The ⁴I terms of g⁵ with Coulomb repulsion on a sphere: a test of Hund's first rule by pair counting

Five electrons occupy the 18 states of one l = 4 shell, without spin–orbit coupling. With n_λ the number of pairs of orbital angular momentum λ,
H = 100 n₀ + 17 n₁ + 20 n₂ − 7 n₃ − n₄ − 17 n₅ − 6 n₆ − 18 n₇ + 20 n₈,
scaled and rounded from Coulomb repulsion on a sphere's surface, less its monopole part. Bound E, the lowest of the nine ⁴I terms, and compare it with the term that Hund's rules pick.

Bounds are rounded outwards (lower ones down, upper ones up), the certificate's collected terms down, and the distance to Hund's term up. Gaps and percentages come from the printed numbers.

Hund's term ⁶N occurs once and contains the determinant with m = 4, 3, 2, 1, 0 up. That has n₁ = 1/3, n₃ = 127/99, n₅ ≈ 2.91 and n₇ ≈ 5.48, so, from the unrounded numbers, E(⁶N) ≈ −151.32.

Minimizing ⟨H⟩ over mean n_λ ≥ 0, under conditions that every state obeys, bounds E from below. Of the 10 pairs, spin 3/2 makes Y = n₁ + n₃ + n₅ + n₇ = S(S + 1)/2 + 3·5·3/8 = 15/2 triplets. L = 6 fixes X = 2 n₁ + 6 n₂ + 12 n₃ + 20 n₄ + 30 n₅ + 42 n₆ + 56 n₇ + 72 n₈ at 42 + 5·3·20 = 342. So E ≥ −143.0, at n₅ = 183/26, n₆ = 5/2 and n₇ = 6/13. The squares of the charge and spin multipoles of rank k ≤ 8 can't be negative: G_k = 5 + 2 Σ R_k n_λ ≥ 0 and G′_k = 15 + 2 (Σ_(λ odd) − 3 Σ_(λ even)) R_k n_λ ≥ 0, with the 6j symbol R_k = 9(−1)^λ{4 4 λ; 4 4 k}. With v particles unpaired (the seniority), the quasi-spin Casimir gives n₀ = (5 − v)(15 − v)/36. The levels divide into 1 with v = 3 and 8 with v = 5, so n₀ ≤ 2/3.

Each step imposes the violated condition that raises the bound most. Bounds come from the unrounded minima.
1. G₂ = 5 + (1540 n₀ + 1309 n₁ + 883 n₂ + 334 n₃ − 230 n₄ − 665 n₅ − 791 n₆ − 392 n₇ + 784 n₈)/770 is −3.88 there. Imposing G₂ ≥ 0 gives E ≥ −124.7, at n₃ ≈ 0.849, n₄ = 5/2, n₅ ≈ 3.49 and n₇ ≈ 3.16.
Now all 16 hold. For a certificate, subtract the conditions with rounded multipliers, collect terms, and give all 10 pairs the lowest coefficient:
H ≥ H − 6.03 G₂ + 11.4 (Y − 15/2) + 0.121 (X − 342)
≥ −157.032 + 87.940 n₀ + 18.391 n₁ + 13.811 n₂ + 3.236 n₃ + 3.221 n₄ + 3.237 n₅ + 5.276 n₆ + 3.245 n₇ + 22.572 n₈
≥ −157.032 + 10·3.221 ≥ −124.9. The unrounded certificate, which isn't printed, proves the stronger −124.7.

The best ⁴I vector in 46 determinants, with n_λ ≈ 0.004, 0.37, 0.29, 1.61, 1.01, 2.33, 1.15, 3.19, 0.04, gives E ≤ −103.0. Its excess of 21.9 over −124.9 comes from the certificate's terms (multiplier times value in the unrounded state), led by 6.03·1.57 for G₂ (43%), 15.17·0.365 for n₁ (25%), 10.59·0.289 for n₂ (14%), 2.055·1.15 for n₆ (11%) and 19.351·0.0393 for n₈ (3%). The other 4% is rounding and smaller terms. The linear program (3 ms) leaves a gap of 45% of 48.4, that vector's distance to ⁶N. For O cubic in the fermion operators, O†O + OO† ≥ 0 has no three-body part. These T1 and T2 conditions (0.1 s) raise the bound to −116.0 (gap 27%).
So 35.3 ≤ E − E(⁶N) ≤ 48.4, with the lower bound from the run with T1 and T2, whose own certificate isn't printed. The ⁴I terms obey Hund's first rule, as the sum rules already show.

Lower and upper bounds on the lowest term of each of these types, measured from ⁶N:
term | how many | linear program | + T1, T2 | at most
⁴D | 6 | 30.9 | 40.1 | 54.7
⁴F | 8 | 30.2 | 39.3 | 51.3
⁴G | 9 | 29.2 | 38.2 | 50.6
⁴H | 9 | 28.0 | 36.9 | 48.6
⁴I | 9 | 26.6 | 35.3 | 48.4
⁴K | 8 | 24.9 | 33.4 | 51.8
⁴L | 7 | 23.0 | 31.3 | 44.2
⁴M | 6 | 20.8 | 29.5 | 43.5
⁴N | 4 | 18.4 | 29.4 | 50.6